Young-diagram inequalities for an SU(4) strip with three sites and two triangles per cell

For each n ∈ ℤ, the sites aₙ, bₙ and cₙ have four states (colours), P swaps two sites, and

H = Σₙ [P(aₙ, bₙ) + P(aₙ, cₙ) + P(aₙ, aₙ₊₁) + P(bₙ, cₙ) + P(cₙ, aₙ₊₁)].

Bound the ground-state energy per cell, e, in exact rationals.

Bounds and percentage ranges are rounded outwards (lower ends down, upper ends up), but values after ≈ are rounded to the nearest. The gap and percentages come from the printed bounds.

Averaged over n, let x = ⟨P(aₙ, bₙ)⟩, y = ⟨P(aₙ, cₙ)⟩, z = ⟨P(aₙ, aₙ₊₁)⟩, u = ⟨P(bₙ, cₙ)⟩ and v = ⟨P(cₙ, aₙ₊₁)⟩, so that e = x + y + z + u + v. A block here is two groups of sites, with one coupling inside each and one between them. The sum P(A) of all swaps in a group equals Σ(column − row) over the boxes of its Young diagram, which has at most four rows and is written by row lengths. The swaps across are P(A; B) = P(A ∪ B) − P(A) − P(B), and α⊗β → γ gives the diagrams of A, B and A ∪ B. A block's lowest level is a linear inequality on the means, and a linear program combines these.

Single bonds give x ≥ −1, y ≥ −1, z ≥ −1, u ≥ −1 and v ≥ −1, so e ≥ −1 − 1 − 1 − 1 − 1 = −5. Such blocks of three or four gain nothing in x, y, z, u and v alone.

Blocks of five sites:
- P(c₁, b₂, c₂, a₃; a₂) is least for [211]⊗[1] → [2111], at −5 + 2 = −3, so x + y + z + v ≥ −3 (the last optimum had −4).
Then e = (x + y + z + v) + u ≥ −3 − 1 = −4. An optimal point is x = −5/7, y = −6/7, z = −5/7, u = −1, v = −5/7.

Blocks of up to six sites:
- P(a₁, c₁, b₂, c₂, a₃; a₂) is least for [221]⊗[1] → [2211], at −5 + 2 = −3, tied with [311]⊗[1] → [3111], so x + y + 2z + v ≥ −3 (was −26/7).
- 2P(a₁, a₂; c₁) − P(a₁, a₂) is least for [11]⊗[1] → [111], at 2(−3 + 1) − (−1) = −3, tied with [2]⊗[1] → [21], so 2y − z + 2v ≥ −3.
Then e = (2/5)x + (3/5)(x + y + 2z + v) + (1/5)(2y − z + 2v) + u ≥ −2/5 − 9/5 − 3/5 − 1 = −19/5 = −3.8. An optimal point is x = −1, y = −1, z = −1/5, u = −1, v = −3/5.

Bring in the uncoupled p = ⟨P(bₙ, aₙ₊₁)⟩, which must cancel in the end:
- 3P(a₁, b₁, a₂; c₁) − P(a₁, b₁, a₂) is least for [111]⊗[1] → [1111], at 3(−6 + 3) − (−3) = −6, tied with [21]⊗[1] → [211] and [3]⊗[1] → [31], so −x + 3y − z + 3u + 3v − p ≥ −6.
- P(a₁, b₁, c₁, b₂, c₂; a₂) is least for [221]⊗[1] → [2211], at −5 + 2 = −3, tied with [311]⊗[1] → [3111], so x + y + z + v + p ≥ −3.
Then e = (1/2)x + (1/8)(−x + 3y − z + 3u + 3v − p) + (1/2)(x + y + 2z + v) + (1/8)(x + y + z + v + p) + (5/8)u ≥ −1/2 − 3/4 − 3/2 − 3/8 − 5/8 = −15/4 = −3.75. An optimal point is x = −1, y = −1, z = −1/4, u = −1, v = −1/2, p = −1/4.

Bring in the uncoupled q = ⟨P(cₙ, bₙ₊₁)⟩ and r = ⟨P(cₙ, cₙ₊₁)⟩, which must cancel in the end:
- P(a₁, b₁, b₂, c₂; c₁, a₂) is least for [211]⊗[2] → [2211], at −5 + 2 − 1 = −4, tied with [22]⊗[11] → [2211], [22]⊗[2] → [222] and [31]⊗[11] → [3111], so x + 2y + z + u + p + q + r ≥ −4.
- 3P(c₁, b₂, c₂; a₂) − P(c₁, b₂, c₂) is least for [111]⊗[1] → [1111], at 3(−6 + 3) − (−3) = −6, tied with [21]⊗[1] → [211] and [3]⊗[1] → [31], so 3x + 3y − u + 3v − q − r ≥ −6.
- 2P(b₁, a₂; c₁) − P(b₁, a₂) is least for [11]⊗[1] → [111], at 2(−3 + 1) − (−1) = −3, tied with [2]⊗[1] → [21], so 2u + 2v − p ≥ −3.
Then e = (1/9)x + (1/9)(x + 2y + z + u + p + q + r) + (4/9)(x + y + 2z + v) + (1/9)(3x + 3y − u + 3v − q − r) + (7/9)u + (1/9)(2u + 2v − p) ≥ −1/9 − 4/9 − 4/3 − 2/3 − 7/9 − 1/3 = −11/3 ≈ −3.6667. An optimal point is x = −1, y = −1, z = −1/3, u = −1, v = −1/3, p = 1/3, q = 1/3, r = −1/3.

All two-group blocks of up to six among seven consecutive sites (ordered a₁, b₁, c₁, a₂, …), with 18 unknowns, give e ≥ −443/121 ≈ −3.6612 from 9 inequalities, a separate certificate that is not printed. The uncoupled p, q and r were picked with hindsight, by trying subsets of the means in this program's certificate.

From above, take products of antisymmetrized blocks. A swap is −1 inside one, and between blocks its mean is the chance of equal colours. Periods of 1, 2, 3 and 4 cells were searched.
- Single sites, repeated every two cells: give colour 1 to a₁, b₂, colour 2 to b₁, a₂ and colour 3 to c₁, c₂. Then x = 0, y = 0, z = 0, u = 0 and v = 0, so e ≤ 0.
- Pairs, repeated every two cells: antisymmetrize a₁b₁ in colours {1, 2}, c₁a₂ in colours {3, 4} and b₂c₂ in colours {1, 2}. Then x = (−1 + 0)/2 = −1/2, y = 0, z = 0, u = (0 − 1)/2 = −1/2 and v = (−1 + 1/2)/2 = −1/4, so e ≤ −5/4 = −1.25.
- Up to four sites, repeated every two cells: antisymmetrize a₁b₁c₁ in colours {1, 2, 3} and a₂b₂c₂ in colours {1, 2, 4}. Then x = −1, y = −1, z = 2/9, u = −1 and v = 2/9, so e ≤ −23/9 ≈ −2.5556.

Numerically, weighted clusters of 8 sites certify e ≥ −3.326 (0.9 s for the best cluster tried), and a matrix-product state of bond dimension 32 certifies e ≤ −3.197 (7 s). The gap between the rational bounds −443/121 (from all two-group blocks) and −23/9 is 1.11, about 25% of the best upper bound's depth below the infinite-temperature energy of 1.25. By the numerical bounds, the rational lower bound's own error is 30 to 42% of that gap.

The matrix-product state has x = −0.8054, y = −0.8084, z = −0.2199, u = −0.9453, v = −0.4188, p = −0.0482, q = 0.1261 and r = 0.1860 (uncertified). Its excess over −11/3, which includes its own error, is the sum of each inequality's slack times its multiplier:

inequality | slack | multiplier | product
x ≥ −1 | 0.1946 | 1/9 | 0.0216
x + 2y + z + u + p + q + r ≥ −4 | 0.6765 | 1/9 | 0.0752
x + y + 2z + v ≥ −3 | 0.5276 | 4/9 | 0.2345
3x + 3y − u + 3v − q − r ≥ −6 | 0.5354 | 1/9 | 0.0595
u ≥ −1 | 0.0547 | 7/9 | 0.0425
2u + 2v − p ≥ −3 | 0.3200 | 1/9 | 0.0356

These products, from the rounded means, add up to 0.4689.

With coupling J on the v bonds, e = x + y + z + u + Jv. Keep to coupled pairs. Other blocks then matter too:
- 2P(c₁, a₂; a₁) − P(c₁, a₂) is least for [11]⊗[1] → [111], at 2(−3 + 1) − (−1) = −3, tied with [2]⊗[1] → [21], so 2y + 2z − v ≥ −3.
- 2P(a₁, c₁; b₁) − P(a₁, c₁) is least for [11]⊗[1] → [111], at 2(−3 + 1) − (−1) = −3, tied with [2]⊗[1] → [21], so 2x − y + 2u ≥ −3.

J | optimal x, y, z, u, v | e ≥
0 to 1/2 | −1, −1, −1/2, −1, 0 | −7/2
1/2 to 13/11 | −1, −1, −1/5, −1, −3/5 | −16/5 − (3/5)J
13/11 to 4 | −9/11, −7/11, −3/11, −1, −1 | −30/11 − J